The saturation field of the spin-1 XXZ chain with biquadratic exchange

Each site n ∈ ℤ has a spin Sₙ of length 1 (ħ = 1), and

H = H₀ − h Sᶻ_total, with H₀ = Σₙ [SˣₙSˣₙ₊₁ + SʸₙSʸₙ₊₁ + 1.5 SᶻₙSᶻₙ₊₁ − 0.5 (Sₙ·Sₙ₊₁)²].

Bracket h_sat, the least h at which the polarized state is a ground state.

Bounds and percentage ranges are rounded outwards (lower ends down, upper ends up). Excesses come from the printed numbers.

The polarized state has ⟨H₀⟩ = 1.5 × 1 − 0.5 × 1 = 1 per site. A magnon (one spin lowered by a step) of momentum k costs h + T(k), with T(k) = −3 + 2 cos k.

With u = cos k, h + T = h + 2u − 3. This is h − 1 at k = 0 and h − 5 at k = π. Over all k, the largest root in h occurs at k = π. Below it a magnon lowers the energy, so h_sat ≥ h₁ = 5, where h + T = 2(u + 1).

N magnons that change H₀ by E prove h_sat ≥ −E/N. A site named twice is lowered twice. On Bloch sums of the magnon pairs S₁S₁, S₁S₂, S₁S₃ and S₁S₄ with momentum 0, H₀ changes by [[−8, 3, 0, 0], [3, −5, 2, 0], [0, 2, −6, 2], [0, 0, 2, −6]], with lowest level at most −10.2372, so h_sat ≥ 5.1186, above h₁. Each row below limits the span from the first magnon to the last, in sites, which cramps the larger N.

N | greatest span | states | momentum | mean span | h_sat ≥ | above h₁?
2 | 48 | 49 | 0 | 1.0 | 5.1463 | yes
3 | 24 | 324 | π | 9.5 | 5.0966 | yes
4 | 12 | 430 | 0 | 7.4 | 5.1123 | yes
5 | 8 | 378 | π | 6.4 | 4.9152 | no
6 | 6 | 216 | 0 | 5.4 | 4.5483 | no

The two magnons favour S₁S₁ (48%), S₁S₂ (28%) and S₁S₃ (13%), with the rest spread over other configurations.

From above, H is the sum of the translates of

K = Sˣ₁Sˣ₂ + Sʸ₁Sʸ₂ + (3/2) Sᶻ₁Sᶻ₂ − (1/2) (S₁·S₂)² − h[(1/2) (Sᶻ₁ + Sᶻ₂)],

whose polarized state lies below all its states with 1, 2, 3 and 4 magnons beyond h ≈ 5.000, 5.3452, 1.667 and 0.000, so h_sat ≤ 5.346. Longer runs of sites, and added terms that cancel between translates, give these upper bounds:

cluster | equal shares | best terms added | excess over 5.1463 | time
S₁S₂ | 5.346 | 5.346 | 3.9% | 0.03 s
S₁S₂S₃ | 6.324 | 5.271 | 2.4% | 0.05 s
S₁…S₄ | 6.218 | 5.229 | 1.6% | 0.09 s
S₁…S₅ | 6.076 | 5.203 | 1.1% | 0.3 s

So 5.1463 ≤ h_sat ≤ 5.203, which exceeds h₁ by 2.9 to 4.1%. The lower bound comes from the row with N = 2 and greatest span 48, and the upper from the row S₁…S₅, by separate certificates that are not printed.

With coupling g on (Sₙ·Sₙ₊₁)², and 2, 3 and 4 magnons kept within spans of only 32, 16 and 10 sites, which can understate or hide their binding:

g | h₁ | reached at | from 2 to 4 magnons | best upper bound on S₁…S₅
−0.25 | 5 | k = π | not needed | 5.0001
−0.75 | 5 | k = π | 5.6766 (N = 2) | 5.7191
−1 | 5 | k = π | 6.2620 (N = 2) | 6.2893
−1.5 | 5 | k = π | 7.4745 (N = 2) | 7.4878
−2 | 5 | k = π | 8.7061 (N = 2) | 8.7138